A lower bound worked in full for BS₂ with S1–B–S2 at 120°, (5e, 4o)

The model geometry is linear, with these bond lengths in Å: each B–S 1.67. From there the angle S1–B–S2 is set to 120°. H is the Coulomb Hamiltonian of 5 electrons in the 4 natural orbitals of a ²A₂ CASSCF/cc-pVDZ solution, with 16 inner orbitals (8 a₁, 1 a₂, 1 b₁, 6 b₂) kept full.

Orbitals (C2v labels; main atomic weights):
1 (b₂): nonbonding; S 3s 52%, S 3p 46%
2 (b₁): π(B–S); S 3p 62%, B 2p 37%
3 (a₂): nonbonding π; S 3p 100%
4 (b₁): π*(B–S); B 2p 61%, S 3p 37%

With E_pq = Σ_σ a†_pσ a_qσ, and leaving out the constant energy of the nuclei and inner orbitals, H = Σ h_pq E_pq + ½ Σ (pq|rs)(E_pq E_rs − δ_qr E_ps). The integrals below, rounded to whole millihartrees (mEh), define this finite model, whose lower bounds say nothing about the continuum. Those not related to them by permutation symmetry are zero.
h₁₁ = −1794, h₂₂ = −1554, h₃₃ = −1481, h₄₄ = −1245, h₂₄ = 41
(11|11) = 352, (22|22) = 330, (33|33) = 329, (44|44) = 358, (11|22) = 275, (11|33) = 305, (11|44) = 281, (22|33) = 310, (22|44) = 332, (33|44) = 299
(12|12) = 16, (13|13) = 35, (14|14) = 25, (23|23) = 104, (24|24) = 68, (34|34) = 66
(11|24) = −39, (12|14) = −19, (22|24) = 20, (23|34) = −76, (24|33) = −30, (24|44) = 41

Enclose its lowest doublet energy E by a trial state and a certificate short enough to check.

Energy bounds are rounded outwards (lower ones down, upper ones up), and floors on eigenvalues and the certificate's constant are rounded down. Gaps come from the printed energies.

The determinant Φ with occupations |2210⟩ has E₀ = 2h₁₁ + 2h₂₂ + h₃₃ + (11|11) + (22|22) + 4(11|22) + 2(11|33) + 2(22|33) − 2(12|12) − (13|13) − (23|23) = −5336. These orthogonal functions have its spin:
E₃₂E₄₃Φ, with squared norm 2 and coupling to Φ −h₂₄ − 2(11|24) + (12|14) − (22|24) + 2(23|34) − (24|33) = −124
E₄₂²Φ/2, with coupling to Φ (24|24) = 68, lies −2h₂₂ + 2h₄₄ − (22|22) + (44|44) − 4(11|22) + 4(11|44) − 2(22|33) + 2(33|44) + 2(12|12) − 2(14|14) + (23|23) − (34|34) = 668 above it
On Φ and these, H − E₀ has the lower triangle [0; −124, 888; 68, 83, 668]. The coefficients 1, 0.14, −0.12 give E ≤ −5336 − 26.8048/1.0536 ≤ −5361.44. Full CI, which is numerically exact, gives E ≤ −5366.642, so the correlation energy E₀ − E is 30.642 mEh.

On 5 electrons, H is a sum over pairs of K = (h + h′)/4 + v, where h and h′ act on the pair's two electrons and v is their repulsion. A doublet has on average 4 singlet and 6 triplet pairs. Each costs at least K's lowest eigenvalue for its spin (the D condition). The normalized pair 11 has 2×(−1794)/4 + 352 = −545.0, and 12 has (−1794 − 1554)/4 + 275 ± 16. Here are K's blocks, as rounded lower triangles, each with a floor on its eigenvalues that was proved by exact elimination.
Singlet 11, 22, 24, 33, 44: [−545.0; 16.0, −447.0; −26.9, 42.8, −299.8; 35.0, 104.0, −107.5, −411.5; 25.0, 68.0, 72.5, 66.0, −264.5] ≥ −576.9
Singlet 12, 14: [−546.0; −47.8, −453.8] ≥ −566.4
Singlet 13: at least −478.8
Singlet 23, 34: [−344.8; −95.8, −316.5] ≥ −427.5
Triplet 12, 14: [−578.0; −9.8, −503.8] ≥ −579.3
Triplet 13: at least −548.8
Triplet 23, 34: [−552.8; −56.3, −448.5] ≥ −577.4
Triplet 24: at least −435.8
So E ≥ −4×576.9 − 6×579.3 = −5783.4, a gap of 1360% of the correlation energy.

Holes give the Q condition. The full shell has the Fock elements F₁₁ = −1794 + 352 + 2×275 − 16 + 2×305 − 35 + 2×281 − 25 = 204, F₂₂ = −1554 + 330 + 2×275 − 16 + 2×310 − 104 + 2×332 − 68 = 422, F₃₃ = −1481 + 329 + 2×305 − 35 + 2×310 − 104 + 2×299 − 66 = 471, F₄₄ = −1245 + 358 + 2×281 − 25 + 2×332 − 68 + 2×299 − 66 = 778 and F₂₄ = 59, and the energy tr(h + F) = −4199. Its 3 holes have −F for h and the same repulsion, and form 1.5 singlet and 1.5 triplet pairs.
Singlet 11, 22, 24, 33, 44: [148.0; 16.0, −92.0; −26.9, −13.4, −200.0; 35.0, 104.0, −107.5, −142.0; 25.0, 68.0, 16.3, 66.0, −420.0] ≥ −447.7
Singlet 12, 14: [−22.0; −87.5, −185.0] ≥ −223.1
Singlet 13: 2.5
Singlet 23, 34: [−32.5; −135.5, −259.5] ≥ −322.8
Triplet 12, 14: [−54.0; −49.5, −235.0] ≥ −247.7
Triplet 13: −67.5
Triplet 23, 34: [−240.5; −16.5, −391.5] ≥ −393.3
Triplet 24: −336.0
So E ≥ −4199 − 1.5×447.7 − 1.5×393.3 = −5460.5, a gap of 306%.

Subtracting squares first does better. Let γ_pq = ⟨E_pq⟩ and Γ_pq,rs = Σ_στ ⟨a†_pσ a†_qτ a_sτ a_rσ⟩ = Γ_qp,sr = Γ_rs,pq in a real state, so that ⟨H⟩ = Σ h_pq γ_pq + ½ Σ (pr|qs) Γ_pq,rs. ‖B‖² is ⟨B†B⟩ summed over any spin components, P†_pq = a†_p↑a†_q↓ + a†_q↑a†_p↓ (one term if p = q), and T†_pq creates a normalized triplet pair.
s₁ = ‖P†₂₂ + 0.36P†₃₃ + 0.14P†₄₄ + 0.07P†₂₄‖² = 1.159 − 1.0049γ₂₂ − 0.1296γ₃₃ − 0.0245γ₄₄ − 0.1596γ₂₄ + 0.5Γ₂₂,₂₂ + 0.0049Γ₂₄,₂₄ + 0.0049Γ₂₄,₄₂ + 0.0648Γ₃₃,₃₃ + 0.0098Γ₄₄,₄₄ + 0.14Γ₂₂,₂₄ + 0.36Γ₂₂,₃₃ + 0.14Γ₂₂,₄₄ + 0.0504Γ₂₄,₃₃ + 0.0196Γ₂₄,₄₄ + 0.0504Γ₃₃,₄₄
s₂ = ‖E₂₃ − 0.57E₃₄ − 0.29E₄₃ + 0.19E₃₂‖² = 0.0361γ₂₂ + 1.0841γ₃₃ + 0.3249γ₄₄ − 0.2166γ₂₄ + 1.0361Γ₂₃,₃₂ + 0.409Γ₃₄,₄₃ + 0.38Γ₂₂,₃₃ − 0.7966Γ₂₃,₃₄ − 1.2502Γ₂₄,₃₃ + 0.3306Γ₃₃,₄₄
s₃ = ‖P†₁₃‖² = 2 − γ₁₁ − γ₃₃ + Γ₁₃,₁₃ + Γ₁₃,₃₁
s₄ = ‖P†₁₄ − 0.62P†₁₂‖² = 2.7688 − 1.3844γ₁₁ − 0.3844γ₂₂ − γ₄₄ + 1.24γ₂₄ + 0.3844Γ₁₂,₁₂ + 0.3844Γ₁₂,₂₁ + Γ₁₄,₁₄ + Γ₁₄,₄₁ − 1.24Γ₁₂,₁₄ − 1.24Γ₁₂,₄₁
s₅ = ‖P†₁₁ + 0.07P†₄₄ + 0.06P†₂₂‖² = 1.0085 − γ₁₁ − 0.0036γ₂₂ − 0.0049γ₄₄ + 0.5Γ₁₁,₁₁ + 0.0018Γ₂₂,₂₂ + 0.00245Γ₄₄,₄₄ + 0.06Γ₁₁,₂₂ + 0.07Γ₁₁,₄₄ + 0.0042Γ₂₂,₄₄
s₆ = ‖T†₁₄ − 0.42T†₁₂‖² = 3.5292 − 1.7646γ₁₁ − 0.2646γ₂₂ − 1.5γ₄₄ + 1.26γ₂₄ + 0.0882Γ₁₂,₁₂ − 0.0882Γ₁₂,₂₁ + 0.5Γ₁₄,₁₄ − 0.5Γ₁₄,₄₁ − 0.42Γ₁₂,₁₄ + 0.42Γ₁₂,₄₁
s₇ = ‖P†₁₁ + 0.7P†₃₃‖² = 1.49 − γ₁₁ − 0.49γ₃₃ + 0.5Γ₁₁,₁₁ + 0.245Γ₃₃,₃₃ + 0.7Γ₁₁,₃₃
s₈ = ‖P†₁₂ + 0.62P†₁₄‖² = 2.7688 − 1.3844γ₁₁ − γ₂₂ − 0.3844γ₄₄ − 1.24γ₂₄ + Γ₁₂,₁₂ + Γ₁₂,₂₁ + 0.3844Γ₁₄,₁₄ + 0.3844Γ₁₄,₄₁ + 1.24Γ₁₂,₁₄ + 1.24Γ₁₂,₄₁
s₉ = ‖P†₂₃ − 0.31P†₃₄‖² = 2.1922 − γ₂₂ − 1.0961γ₃₃ − 0.0961γ₄₄ + 0.62γ₂₄ + Γ₂₃,₂₃ + Γ₂₃,₃₂ + 0.0961Γ₃₄,₃₄ + 0.0961Γ₃₄,₄₃ − 0.62Γ₂₃,₃₄ − 0.62Γ₂₃,₄₃
s₁₀ = ‖T†₁₂ + 0.42T†₁₄‖² = 3.5292 − 1.7646γ₁₁ − 1.5γ₂₂ − 0.2646γ₄₄ − 1.26γ₂₄ + 0.5Γ₁₂,₁₂ − 0.5Γ₁₂,₂₁ + 0.0882Γ₁₄,₁₄ − 0.0882Γ₁₄,₄₁ + 0.42Γ₁₂,₁₄ − 0.42Γ₁₂,₄₁

In ⟨H⟩ − 164s₁ − 113s₂ − 86.9s₃ − 102s₄ − 251s₅ − 86.2s₆ − 46s₇ − 54s₈ − 32s₉ − 35.4s₁₀, these coefficients change:
constant: −1.159×164 − 2×86.9 − 2.7688×102 − 1.0085×251 − 3.5292×86.2 − 1.49×46 − 2.7688×54 − 2.1922×32 − 3.5292×35.4 ≥ −1616.79
γ₁₁: −1794 + 86.9 + 1.3844×102 + 251 + 1.7646×86.2 + 46 + 1.3844×54 + 1.7646×35.4 ≈ −979.56
γ₂₂: −1554 + 1.0049×164 − 0.0361×113 + 0.3844×102 + 0.0036×251 + 0.2646×86.2 + 54 + 32 + 1.5×35.4 ≈ −1191.25
γ₃₃: −1481 + 0.1296×164 − 1.0841×113 + 86.9 + 0.49×46 + 1.0961×32 ≈ −1437.73
γ₄₄: −1245 + 0.0245×164 − 0.3249×113 + 102 + 0.0049×251 + 1.5×86.2 + 0.3844×54 + 0.0961×32 + 0.2646×35.4 ≈ −1011.97
γ₂₄: 82 + 0.1596×164 + 0.2166×113 − 1.24×102 − 1.26×86.2 + 1.24×54 − 0.62×32 + 1.26×35.4 ≈ −10.72
Γ₁₁,₁₁: 176 − 0.5×251 − 0.5×46 = 27.5
Γ₁₂,₁₂: 275 − 0.3844×102 − 0.0882×86.2 − 54 − 0.5×35.4 ≈ 156.49
Γ₁₂,₂₁: 16 − 0.3844×102 + 0.0882×86.2 − 54 + 0.5×35.4 ≈ −51.91
Γ₁₃,₁₃: 305 − 86.9 = 218.1
Γ₁₃,₃₁: 35 − 86.9 = −51.9
Γ₁₄,₁₄: 281 − 102 − 0.5×86.2 − 0.3844×54 − 0.0882×35.4 ≈ 112.02
Γ₁₄,₄₁: 25 − 102 + 0.5×86.2 − 0.3844×54 + 0.0882×35.4 ≈ −51.54
Γ₂₂,₂₂: 165 − 0.5×164 − 0.0018×251 ≈ 82.55
Γ₂₃,₂₃: 310 − 32 = 278
Γ₂₃,₃₂: 104 − 1.0361×113 − 32 ≈ −45.08
Γ₂₄,₂₄: 332 − 0.0049×164 ≈ 331.2
Γ₂₄,₄₂: 68 − 0.0049×164 ≈ 67.2
Γ₃₃,₃₃: 164.5 − 0.0648×164 − 0.245×46 ≈ 142.6
Γ₃₄,₃₄: 299 − 0.0961×32 ≈ 295.92
Γ₃₄,₄₃: 66 − 0.409×113 − 0.0961×32 ≈ 16.71
Γ₄₄,₄₄: 179 − 0.0098×164 − 0.00245×251 ≈ 176.78
Γ₁₁,₂₂: 16 − 0.06×251 = 0.94
Γ₁₁,₃₃: 35 − 0.7×46 = 2.8
Γ₁₁,₄₄: 25 − 0.07×251 = 7.43
Γ₁₂,₁₄: −78 + 1.24×102 + 0.42×86.2 − 1.24×54 − 0.42×35.4 ≈ 2.86
Γ₁₂,₄₁: −38 + 1.24×102 − 0.42×86.2 − 1.24×54 + 0.42×35.4 ≈ 0.18
Γ₂₂,₂₄: 40 − 0.14×164 = 17.04
Γ₂₂,₃₃: 104 − 0.36×164 − 0.38×113 = 2.02
Γ₂₂,₄₄: 68 − 0.14×164 − 0.0042×251 ≈ 43.99
Γ₂₃,₃₄: −152 + 0.7966×113 + 0.62×32 ≈ −42.14
Γ₂₃,₄₃: −60 + 0.62×32 = −40.16
Γ₂₄,₃₃: −152 − 0.0504×164 + 1.2502×113 ≈ −18.99
Γ₂₄,₄₄: 82 − 0.0196×164 ≈ 78.79
Γ₃₃,₄₄: 66 − 0.0504×164 − 0.3306×113 ≈ 20.38
Sharing each, unrounded, among its equal moments gives new integrals, and a new K.
Singlet 11, 22, 24, 33, 44: [−434.78; 0.94, −430.53; −26.87, 10.15, −152.41; 2.80, 2.02, −13.43, −433.66; 7.43, 43.99, 53.82, 20.38, −152.43] ≥ −438.17
Singlet 12, 14: [−438.12; 0.18, −437.40] ≥ −438.17
Singlet 13: at least −438.13
Singlet 23, 34: [−424.33; −42.49, −299.79] ≥ −437.45
Triplet 12, 14: [−334.31; 0.00, −334.33] ≥ −334.33
Triplet 13: at least −334.33
Triplet 23, 34: [−334.17; 0.35, −333.21] ≥ −334.29
Triplet 24: at least −286.81
So E ≥ −1616.79 − 4×438.17 − 6×334.33 = −5375.45, a gap of 29%, and with the short trial state −5375.45 ≤ E ≤ −5361.44.

What each square buys, with the weights optimized afresh each time:
square | E ≥ with those up to it | E ≥ with all but it
s₁ | −5703 | −5482.0
s₂ | −5663 | −5505.8
s₃ | −5624 | −5478.7
s₄ | −5586 | −5549.0
s₅ | −5553.7 | −5515.6
s₆ | −5510.5 | −5504.4
s₇ | −5477.3 | −5420.6
s₈ | −5428.0 | −5456.6
s₉ | −5397.4 | −5407.2
s₁₀ | −5374.9 | −5397.4

A semidefinite program over all squares of aa, a†a† and a†a (DQG) certifies −5367.865 (a gap of 4.0%, in 0.02 s). Adding T1 and T2′, the sums of two squares of cubic operators whose three-electron terms cancel, gives −5366.643 (exact but for rounding).